Casimir inequalities for a spin-(½, 1, ½) Heisenberg strip with three sites and three triangles per cell

Each cell n ∈ ℤ has spins aₙ, bₙ and cₙ of lengths ½, 1 and ½ (ħ = 1), and

H = Σₙ [aₙ·bₙ + bₙ·cₙ + aₙ·cₙ + aₙ·aₙ₊₁ + cₙ·cₙ₊₁ + cₙ·aₙ₊₁].

Bound the ground-state energy per cell, e, in exact rationals by adding angular momenta.

Bounds and percentage ranges are rounded outwards (lower ends down, upper ends up), but a fraction's decimal after ≈ is rounded to the nearest. The gap and percentages come from the printed bounds.

Averaged over n, let x = ⟨aₙ·bₙ + bₙ·cₙ⟩/2, y = ⟨aₙ·cₙ⟩, z = ⟨aₙ·aₙ₊₁ + cₙ·cₙ₊₁⟩/2 and u = ⟨cₙ·aₙ₊₁⟩, so that e = 2x + y + 2z + u. A block here is two groups of spins, with one coupling inside each and one between them. The pairs in a group of total length A add up to [A(A + 1) − Σs(s + 1)]/2, and groups of lengths A ≥ B have a scalar product in [−B(A + 1), AB]. A block's lowest level, averaged over its images under the lattice's symmetries, is a linear inequality on the means, and a linear program combines these.

Single bonds give x ≥ −1, y ≥ −3/4, z ≥ −3/4 and u ≥ −3/4, so e ≥ −2 − 3/4 − 3/2 − 3/4 = −5.

Blocks of three spins:
- With a₁ + c₁ of length 0 or 1, b₁·(a₁ + c₁) + 2 a₁·c₁ is at least 0 − 3/2 = −3/2 or −2 + 1/2 = −3/2, so x + y ≥ −3/4 (the last optimum had −7/4).
- a₁·(b₁ + a₂) ≥ −½×(3/2 + 1), so x + z ≥ −5/4 (was −7/4).
- c₁·(b₁ + a₂) ≥ −½×(3/2 + 1), so x + u ≥ −5/4 (was −7/4).
- (a₁ + c₁ + a₂)² ≥ 3/4 (spin ½ or more) puts its three pairs' sum at or above (3/4 − 3×3/4)/2, so y + z + u ≥ −3/4 (was −9/4).
Then e = (1/3)(x + y) + (4/3)(x + z) + (1/3)(x + u) + (2/3)(y + z + u) ≥ −1/4 − 5/3 − 5/12 − 1/2 = −17/6 ≈ −2.8333. An optimal point is x = −5/6, y = 1/12, z = −5/12, u = −5/12.

Blocks of four spins:
- With a₁ + c₁ of length 0 or 1, 2 (a₁ + c₁)·(b₁ + a₂) + 5 a₁·c₁ is at least 0 − 15/4 = −15/4 or −5 + 5/4 = −15/4, so 4x + 5y + 2z + 2u ≥ −15/4 (was −55/12).
- a₂·(a₁ + b₂ + a₃) ≥ −½×(2 + 1), so x + 2z ≥ −3/2 (was −5/3).
- a₂·(a₁ + c₁ + b₂) ≥ −½×(2 + 1), so x + z + u ≥ −3/2 (was −5/3).
Then e = (1/6)(x + y) + (1/6)(4x + 5y + 2z + 2u) + (1/2)(x + 2z) + (2/3)(x + z + u) ≥ −1/8 − 5/8 − 3/4 − 1 = −5/2 = −2.5. An optimal point is x = −1, y = 1/4, z = −1/4, u = −1/4. Such blocks of five or six gain nothing in x, y, z and u alone.

All two-group blocks of up to six among seven consecutive spins (ordered a₁, b₁, c₁, a₂, …), with 12 unknowns, stay at −5/2.

From above, take products of blocks in which two groups at full length are coupled to their least total spin. The projection theorem gives the moments, and a bond between blocks has their product. Periods of 1, 2 and 3 cells were searched.
- Single spins, repeated every two cells: point a₁, c₁, b₂ up and b₁, a₂, c₂ down. Then x = −1/2, y = 1/4, z = −1/4 and u = −1/4, so e ≤ −3/2 = −1.5.
- Pairs, repeated every two cells: couple b₁ with a₁ to total spin ½, pointing up, so that ⟨a₁·b₁⟩ = −1, ⟨bᶻ₁⟩ = 2/3 and ⟨aᶻ₁⟩ = −1/6; likewise b₂ with a₂, pointing down; point c₂ up and c₁ down. Then x = (−2×1 − 2×1/3)/4 = −2/3, y = 1/12, z = (−2×1/36 − 2×1/4)/4 = −5/36 and u = −1/12, so e ≤ −29/18 ≈ −1.6111.
- Up to four spins, repeated every two cells: couple b₁ with a₁ to total spin ½, pointing up, so that ⟨a₁·b₁⟩ = −1, ⟨bᶻ₁⟩ = 2/3 and ⟨aᶻ₁⟩ = −1/6; couple c₁ + b₂ (spin 3/2) with a₂ + c₂ (spin 1) to total spin ½, pointing down, so that, for example, ⟨c₁·a₂⟩ = −5/12, ⟨a₂·b₂⟩ = −5/6, ⟨cᶻ₁⟩ = −5/18, ⟨bᶻ₂⟩ = −5/9 and ⟨aᶻ₂⟩ = 1/6. Then x = (−1 − 2×5/6 − 5/27)/4 = −77/108, y = (5/108 + 1/4)/2 = 4/27, z = (−2×1/36 − 5/12 − 5/108)/4 = −7/54 and u = (−5/12 − 1/36)/2 = −2/9, so e ≤ −95/54 ≈ −1.7593.

Numerically, weighted clusters of 11 spins certify e ≥ −2.213 (0.8 s for the best cluster tried), and a matrix-product state of bond dimension 32 certifies e ≤ −2.177 (1 s). The gap between the rational bounds −5/2 and −95/54 is 0.741, about 34% of |e| ≈ 2.177. By the numerical bounds, the rational lower bound's own error is 38 to 44% of that gap.

The matrix-product state has x = −0.822, y = 0.229, z = −0.247 and u = −0.269 (uncertified). Its excess over −5/2 is the sum of each inequality's slack times its multiplier:

inequality | slack | multiplier | product
x + y ≥ −3/4 | 0.157 | 1/6 | 0.026
4x + 5y + 2z + 2u ≥ −15/4 | 0.575 | 1/6 | 0.096
x + 2z ≥ −3/2 | 0.184 | 1/2 | 0.092
x + z + u ≥ −3/2 | 0.162 | 2/3 | 0.108

These products, from the rounded means, add up to 0.322.

With coupling J on the u bonds, e = 2x + y + 2z + Ju. Other blocks then matter too:
- With a₂ + c₂ of length 0 or 1, (a₂ + c₂)·(c₁ + b₂ + a₃) + 3 a₂·c₂ is at least 0 − 9/4 = −9/4 or −3 + 3/4 = −9/4, so 2x + 3y + 2z + 2u ≥ −9/4.

J | optimal x, y, z, u | e ≥
0 to 2 | −1, 1/4, −1/4, −1/4 | −9/4 − (1/4)J
2 to 4 | −1/2, 1/4, −1/4, −3/4 | −5/4 − (3/4)J